Testing a trial state with one node for a quadratic-plus-quartic potential in four dimensions

(a) A particle in four dimensions has H = −∇² + V with V = 2r⁴ − 2r² (ħ²/2m = 1). E₀ < E₁ < … are its levels with angular momentum ℓ = 1. Writing ψ = rYf(r), with Y a spherical harmonic, makes f a radial function in 6 dimensions, with ∇²f = f″ + 5f′/r and weight r⁵. The state f = (r² − 4/3)φ with φ = e^(−r²) has as many nodes as the eigenfunction of E₁, and mean energy C. Prove or refute the claim E₁ ≤ C.
(b) As in (a), with V = 2r⁴ − 4r² and f = (r² − 3/2)φ.

Bounds are rounded outwards (lower ones down, upper ones up), and C is rounded towards E₁. Gaps and percentages come from the rounded numbers as printed.

(a) The variational principle covers the trial state only if it is orthogonal to the exact lowest state. Here f′/φ = 14r/3 − 2r³. Averaging over the normalized φ², ⟨rⁿ⁺²⟩/⟨rⁿ⟩ = (n + 6)/4, so ⟨r²⟩ = 3/2, ⟨r⁴⟩ = 3, ⟨r⁶⟩ = 15/2 and ⟨r⁸⟩ = 45/2. Then
  norm = ⟨r⁴ − 8r²/3 + 16/9⟩ = 3 − 4 + 16/9 = 7/9
  kinetic = ⟨4r⁶ − 56r⁴/3 + 196r²/9⟩ = 30 − 56 + 98/3 = 20/3
  potential = ⟨2r⁸ − 22r⁶/3 + 80r⁴/9 − 32r²/9⟩ = 45 − 55 + 80/3 − 16/3 = 34/3
so C = (20/3 + 34/3)/(7/9) = 162/7 > 23.1.

The harmonic potential V₀ = 25r²/4 has levels eₙ = (5/2)(4n + 6). Since
  V − V₀ + 43/5 = 2r⁴ − 33r²/4 + 43/5 = 2(r² − 33/16)² + 59/640 ≥ 0
min–max gives E₁ ≥ 25 − 43/5 = 82/5.

A second Ritz value is always an upper bound. Take φ = √r·e^(−3r²/2) and the orthogonal χ = (r² − 7/6)φ. Matrix elements are taken as (g, Hh) = ∫(g′h′ + Vgh). Averaging over the normalized φ², ⟨rⁿ⁺²⟩/⟨rⁿ⟩ = (n + 7)/6, so ⟨1/r²⟩ = 6/5, ⟨r²⟩ = 7/6, ⟨r⁴⟩ = 7/4, ⟨r⁶⟩ = 77/24 and ⟨r⁸⟩ = 1001/144. Then
  (φ, Hφ) = ⟨2r⁴ + 7r² − 3 + 1/(4r²)⟩ = 7/2 + 49/6 − 3 + 3/10 = 269/30
  (φ, Hχ) = ⟨2r⁶ + 14r⁴/3 − 103r²/6 + 19/4 − 7/(24r²)⟩ = 77/12 + 49/6 − 721/36 + 19/4 − 7/20 = −47/45
  (χ, Hχ) = ⟨2r⁸ + 7r⁶/3 − 515r⁴/18 + 331r²/9 − 7 + 49/(144r²)⟩ = 1001/72 + 539/72 − 3605/72 + 2317/54 − 7 + 49/120 = 4123/540
  ‖χ‖² = ⟨r⁴ − 7r²/3 + 49/36⟩ = 7/4 − 49/18 + 49/36 = 7/18
The Ritz values solve (E − 269/30)(E − 589/30) = 4418/1575, so E₀ ≤ 143/10 − √((16/3)² + 4418/1575) < 8.8 and E₁ ≤ 143/10 + √((16/3)² + 4418/1575) < 19.9. That is less than C, so the claim is true here.

So 16.4 ≤ E₁ ≤ 19.9, a gap of 32% of the spacing E₁ − E₀ (11.0). Numerically (uncertified) E₁ ≈ 19.72. On the same scale the lower bound misses it by 30%, and the upper by 1.6%.

(b) Here f′/φ = 5r − 2r³. Averaging over the normalized φ², ⟨rⁿ⁺²⟩/⟨rⁿ⟩ = (n + 6)/4, so ⟨r²⟩ = 3/2, ⟨r⁴⟩ = 3, ⟨r⁶⟩ = 15/2 and ⟨r⁸⟩ = 45/2. Then
  norm = ⟨r⁴ − 3r² + 9/4⟩ = 3 − 9/2 + 9/4 = 3/4
  kinetic = ⟨4r⁶ − 20r⁴ + 25r²⟩ = 30 − 60 + 75/2 = 15/2
  potential = ⟨2r⁸ − 10r⁶ + 33r⁴/2 − 9r²⟩ = 45 − 75 + 99/2 − 27/2 = 6
so C = (15/2 + 6)/(3/4) = 18.

The harmonic potential V₀ = 4r² has levels eₙ = 2(4n + 6). Since
  V − V₀ + 8 = 2r⁴ − 8r² + 8 = 2(r² − 2)² ≥ 0
min–max gives E₁ ≥ 20 − 8 = 12.

Take φ = r e^(−3r²/2) and the orthogonal χ = (r² − 4/3)φ. Averaging over the normalized φ², ⟨rⁿ⁺²⟩/⟨rⁿ⟩ = (n + 8)/6, so ⟨1/r²⟩ = 1, ⟨r²⟩ = 4/3, ⟨r⁴⟩ = 20/9, ⟨r⁶⟩ = 40/9 and ⟨r⁸⟩ = 280/27. Then
  (φ, Hφ) = ⟨2r⁴ + 5r² − 6 + 1/r²⟩ = 40/9 + 20/3 − 6 + 1 = 55/9
  (φ, Hχ) = ⟨2r⁶ + 7r⁴/3 − 56r²/3 + 11 − 4/(3r²)⟩ = 80/9 + 140/27 − 224/9 + 11 − 4/3 = −31/27
  (χ, Hχ) = ⟨2r⁸ − r⁶/3 − 250r⁴/9 + 449r²/9 − 56/3 + 16/(9r²)⟩ = 560/27 − 40/27 − 5000/81 + 1796/27 − 56/3 + 16/9 = 580/81
  ‖χ‖² = ⟨r⁴ − 8r²/3 + 16/9⟩ = 20/9 − 32/9 + 16/9 = 4/9
The Ritz values solve (E − 55/9)(E − 145/9) = 961/324, so E₀ ≤ 100/9 − √(5² + 961/324) = 100/9 − √9061/18 < 5.9 and E₁ ≤ 100/9 + √(5² + 961/324) = 100/9 + √9061/18 < 16.4. That is less than C, so the claim is true here.

So 12.0 ≤ E₁ ≤ 16.4, a gap of 42% of the spacing E₁ − E₀ (10.4). Numerically (uncertified) E₁ ≈ 16.12. On the same scale the lower bound misses it by 40%, and the upper by 2.7%.